From DQ towards DQG, one inequality at a time: HCP⁺ with P–C–H at 120°, (5e, 5o)

The model geometry is linear, with these bond lengths in Å: C–P 1.60; C–H 1.10. From there the angle P–C–H is set to 120°. H is the Coulomb Hamiltonian of 5 electrons in the 5 natural orbitals of a ²A″ CASSCF/cc-pVDZ solution, with 8 inner orbitals (7 a′, 1 a″) kept full. This finite model is defined by its integrals in double precision, and its lower bounds say nothing about the continuum.

Orbitals (Cs labels; main atomic weights):
1 (a′): on P; P 3s 67%, P 3p 28%
2 (a′): in-plane π(C–P); C 2p 46%, P 3p 39%
3 (a″): π(C–P); C 2p 53%, P 3p 45%
4 (a′): in-plane π*(C–P); P 3p 57%, C 2p 35%
5 (a″): π*(C–P); P 3p 51%, C 2p 41%

The determinant Φ with occupations |22100⟩ and unpaired spins up lies at −378.7393 hartree. E is H's lowest doublet eigenvalue, in millihartree (mEh) from there, and −E will be called the correlation energy. Starting from the DQ lower bound, how much does each short violated inequality of type G buy?

Energy bounds are rounded outwards (lower ones down, upper ones up). The gaps and percentages that follow come from the printed numbers.

⟨H⟩ is linear in the one- and two-electron density matrices (the moments), so its minimum under conditions that every state obeys is a lower bound, here certified in interval arithmetic. The minimizing moments are called the optimum. With annihilators a, occupations n = a†a and their total N, ⟨B†B⟩ ≥ 0 for any linear combination B of monomials aa (D), a†a† (Q) or a†a (G). With S_z = S = 1/2, the sum rules are ⟨X(N↑ − 3)⟩ = ⟨X(N↓ − 2)⟩ = ⟨XS₊⟩ = 0 for X = 1 or a†a.

Full CI (36 ²A″ functions) gives a state Ψ with the leading weights |22100⟩ 0.903, |20120⟩ 0.055, |21011⟩ 0.019, |02102⟩ 0.0086, |02201⟩ 0.0054, |21110⟩ 0.0020 and occupations 1.964, 1.859, 0.987, 0.141, 0.048. Another doublet lies only about 16 mEh higher, so an optimum may resemble a mixture of states more than Ψ. Ψ proves E ≤ −67.52 and is numerically exact, so a lower bound's gap to that is its own slack. DQ gives E ≥ −246.9, a gap of 266% of the correlation energy, and DQG gives E ≥ −75.83 (12%, in 0.05 s). Each step below finds a few monomials that expose a violation in the last optimum, imposes the condition on all their combinations (a small block of its matrix), and minimizes again. Progress is given as a share of the way from DQ to DQG. Moments are uncertified, and those of the DQ optimum include the occupations 1.426, 1.385, 1.414, 0.409, 0.366.

Step 1. The optimum violates G on orbitals 2 [in-plane π(C–P)], 3 [π(C–P)], 4 [in-plane π*(C–P)] and 5 [π*(C–P)]. Take B₁ = a†₄↑a₃↓ and B₂ = a†₂↑a₅↓.
rounded mean of | Ψ | DQ
B₁†B₁ = n₃↓(1−n₄↑) = n₃↓ − n₃↓n₄↑ | 0.007 | 0.510
B₂†B₂ = (1−n₂↑)n₅↓ = n₅↓ − n₂↑n₅↓ | 0.001 | 0.064
B₁†B₂ = a†₃↓a₄↑a†₂↑a₅↓ = −a†₂↑a†₃↓a₅↓a₄↑ | 0.000 | −0.287
In the last column the cross term's size exceeds the Cauchy–Schwarz limit √(0.510×0.064) = 0.181. For B = B₁ + 2B₂, ⟨B†B⟩ = 0.510 + 4×0.064 − 4×0.287 = −0.382, against 0.011 in Ψ. Then E ≥ −245.5, up by 1.4, and 0.8% of the way.

Step 2. The optimum violates G on orbital 4 [in-plane π*(C–P)]. For B = a†₄↑a₄↓, B†B = (1−n₄↑)n₄↓ = n₄↓ − n₄↑n₄↓ has the mean 0.013 in Ψ, but −0.048 in that optimum. Then E ≥ −244.2, up by 1.3, and 1.6% of the way.

Step 3. The optimum violates G on orbitals 2 [in-plane π(C–P)], 3 [π(C–P)], 4 [in-plane π*(C–P)] and 5 [π*(C–P)]. Take B₁ = a†₅↑a₃↑, B₂ = a†₂↑a₄↑ and B₃ = a†₃↓a₅↓.
rounded mean of | Ψ | after step 2
B₁†B₁ = n₃↑(1−n₅↑) = n₃↑ − n₃↑n₅↑ | 0.961 | 0.743
B₂†B₂ = (1−n₂↑)n₄↑ = n₄↑ − n₂↑n₄↑ | 0.063 | 0.198
B₃†B₃ = (1−n₃↓)n₅↓ = n₅↓ − n₃↓n₅↓ | 0.012 | 0.141
B₁†B₂ = a†₃↑a₅↑a†₂↑a₄↑ = a†₂↑a†₃↑a₅↑a₄↑ | 0.068 | 0.344
B₁†B₃ = a†₃↑a₅↑a†₃↓a₅↓ = a†₃↑a†₃↓a₅↓a₅↑ | 0.000 | −0.279
B₂†B₃ = a†₄↑a₂↑a†₃↓a₅↓ = −a†₃↓a†₄↑a₅↓a₂↑ | 0.000 | 0.031
For B = B₁ − B₂ + B₃, the last column gives ⟨B†B⟩ = 0.743 + 0.198 + 0.141 − 2×0.344 − 2×0.279 − 2×0.031 = −0.226, against 0.900 in Ψ. Then E ≥ −241.0, up by 3.2, and 3.4% of the way.

Step 4. The optimum violates G on orbitals 2 [in-plane π(C–P)], 3 [π(C–P)], 4 [in-plane π*(C–P)] and 5 [π*(C–P)]. Take B₁ = a†₄↓a₂↓, B₂ = a†₂↑a₄↑ and B₃ = a†₃↑a₅↑.
rounded mean of | Ψ | after step 3
B₁†B₁ = n₂↓(1−n₄↓) = n₂↓ − n₂↓n₄↓ | 0.922 | 0.593
B₂†B₂ = (1−n₂↑)n₄↑ = n₄↑ − n₂↑n₄↑ | 0.063 | 0.217
B₃†B₃ = (1−n₃↑)n₅↑ = n₅↑ − n₃↑n₅↑ | 0.019 | 0.166
B₁†B₂ = a†₂↓a₄↓a†₂↑a₄↑ = a†₂↑a†₂↓a₄↓a₄↑ | −0.228 | −0.279
B₁†B₃ = a†₂↓a₄↓a†₃↑a₅↑ = a†₂↓a†₃↑a₅↑a₄↓ | 0.105 | 0.316
B₂†B₃ = a†₄↑a₂↑a†₃↑a₅↑ = −a†₃↑a†₄↑a₅↑a₂↑ | −0.026 | 0.028
For B = B₁ + B₂ − B₃, the last column gives ⟨B†B⟩ = 0.593 + 0.217 + 0.166 − 2×0.279 − 2×0.316 − 2×0.028 = −0.270, against 0.390 in Ψ. Then E ≥ −238.6, up by 2.4, and 4.9% of the way.

Step 5. The optimum violates G on orbitals 2 [in-plane π(C–P)], 3 [π(C–P)], 4 [in-plane π*(C–P)] and 5 [π*(C–P)]. Take B₁ = a†₄↑a₂↑, B₂ = a†₃↑a₅↑ and B₃ = a†₂↓a₄↓.
rounded mean of | Ψ | after step 4
B₁†B₁ = n₂↑(1−n₄↑) = n₂↑ − n₂↑n₄↑ | 0.930 | 0.748
B₂†B₂ = (1−n₃↑)n₅↑ = n₅↑ − n₃↑n₅↑ | 0.019 | 0.184
B₃†B₃ = (1−n₂↓)n₄↓ = n₄↓ − n₂↓n₄↓ | 0.071 | 0.140
B₁†B₂ = a†₂↑a₄↑a†₃↑a₅↑ = a†₂↑a†₃↑a₅↑a₄↑ | 0.068 | 0.314
B₁†B₃ = a†₂↑a₄↑a†₂↓a₄↓ = a†₂↑a†₂↓a₄↓a₄↑ | −0.228 | −0.248
B₂†B₃ = a†₅↑a₃↑a†₂↓a₄↓ = −a†₂↓a†₅↑a₄↓a₃↑ | −0.017 | 0.093
For B = B₁ − B₂ + B₃, the last column gives ⟨B†B⟩ = 0.748 + 0.184 + 0.140 − 2×0.314 − 2×0.248 − 2×0.093 = −0.238, against 0.462 in Ψ. Then E ≥ −235.4, up by 3.2, and 6.7% of the way.

Step 6. The optimum violates G on orbitals 4 [in-plane π*(C–P)] and 5 [π*(C–P)]. For B = a†₄↑a₅↓, B†B = (1−n₄↑)n₅↓ = n₅↓ − n₄↑n₅↓ has the mean 0.009 in Ψ, but −0.040 in that optimum. Then E ≥ −235.1, up by 0.3, and 6.9% of the way.

Step 7. The optimum violates G on orbitals 4 [in-plane π*(C–P)] and 5 [π*(C–P)]. Take B₁ = a†₅↑a₅↓ and B₂ = a†₄↑a₄↓.
rounded mean of | Ψ | after step 6
B₁†B₁ = (1−n₅↑)n₅↓ = n₅↓ − n₅↑n₅↓ | 0.001 | 0.002
B₂†B₂ = (1−n₄↑)n₄↓ = n₄↓ − n₄↑n₄↓ | 0.013 | 0.000
B₁†B₂ = a†₅↓a₅↑a†₄↑a₄↓ = a†₄↑a†₅↓a₅↑a₄↓ | −0.004 | −0.059
For B = B₁ + B₂, the last column gives ⟨B†B⟩ = 0.002 + 0.000 − 2×0.059 = −0.116, against 0.006 in Ψ. Then E ≥ −232.9, up by 2.2, and 8.2% of the way.

Step 8. The optimum violates G on orbitals 1 [on P], 3 [π(C–P)], 4 [in-plane π*(C–P)] and 5 [π*(C–P)]. Take B₁ = a†₁↑a₃↓ and B₂ = a†₄↑a₅↓.
rounded mean of | Ψ | after step 7
B₁†B₁ = (1−n₁↑)n₃↓ = n₃↓ − n₁↑n₃↓ | 0.006 | 0.027
B₂†B₂ = (1−n₄↑)n₅↓ = n₅↓ − n₄↑n₅↓ | 0.009 | 0.000
B₁†B₂ = a†₃↓a₁↑a†₄↑a₅↓ = a†₃↓a†₄↑a₅↓a₁↑ | 0.000 | −0.067
In the last column B₂ has a mean square of about zero, which by Cauchy–Schwarz leaves no room for such a cross term. For B = B₁ + B₂, ⟨B†B⟩ = 0.027 + 0.000 − 2×0.067 = −0.107, against 0.015 in Ψ. Then E ≥ −232.5, up by 0.4, and 8.4% of the way.

Step 9. The optimum violates G on orbitals 2 [in-plane π(C–P)], 3 [π(C–P)], 4 [in-plane π*(C–P)] and 5 [π*(C–P)]. Take B₁ = a†₅↓a₃↓, B₂ = a†₂↑a₄↑ and B₃ = a†₃↑a₅↑.
rounded mean of | Ψ | after step 8
B₁†B₁ = n₃↓(1−n₅↓) = n₃↓ − n₃↓n₅↓ | 0.009 | 0.670
B₂†B₂ = (1−n₂↑)n₄↑ = n₄↑ − n₂↑n₄↑ | 0.063 | 0.204
B₃†B₃ = (1−n₃↑)n₅↑ = n₅↑ − n₃↑n₅↑ | 0.019 | 0.196
B₁†B₂ = a†₃↓a₅↓a†₂↑a₄↑ = a†₂↑a†₃↓a₅↓a₄↑ | 0.000 | 0.283
B₁†B₃ = a†₃↓a₅↓a†₃↑a₅↑ = a†₃↑a†₃↓a₅↓a₅↑ | 0.000 | −0.287
B₂†B₃ = a†₄↑a₂↑a†₃↑a₅↑ = −a†₃↑a†₄↑a₅↑a₂↑ | −0.026 | 0.047
For B = B₁ − B₂ + B₃, the last column gives ⟨B†B⟩ = 0.670 + 0.204 + 0.196 − 2×0.283 − 2×0.287 − 2×0.047 = −0.164, against 0.143 in Ψ. Then E ≥ −231.3, up by 1.2, and 9.1% of the way.

Step 10. The optimum violates G on orbitals 4 [in-plane π*(C–P)] and 5 [π*(C–P)]. For B = a†₅↑a₄↓, B†B = n₄↓(1−n₅↑) = n₄↓ − n₄↓n₅↑ has the mean 0.058 in Ψ, but −0.057 in that optimum. Then E ≥ −230.3, up by 1.0, and 9.7% of the way.

Some later steps, taken in the same way:
step | type | the block's lowest eigenvalue | E ≥ | of the way | gap over −E
15 | G | −0.023 | −228.5 | 11% | 238%
20 | G | −0.045 | −226.2 | 12% | 235%
30 | G | −0.020 | −221.3 | 15% | 228%
40 | G | −0.0068 | −219.7 | 16% | 225%

At step 10, withdrawing the block of step 1, 2, 3, 4, 5, 6, 7, 8, 9 or 10 would cost 1.9, under 0.1, 4.9, 2.3, 6.9, under 0.1, 2.4, 1.0, 1.9 or 1.0 mEh. After step 40, the whole matrix still has an eigenvalue of −0.62 in G.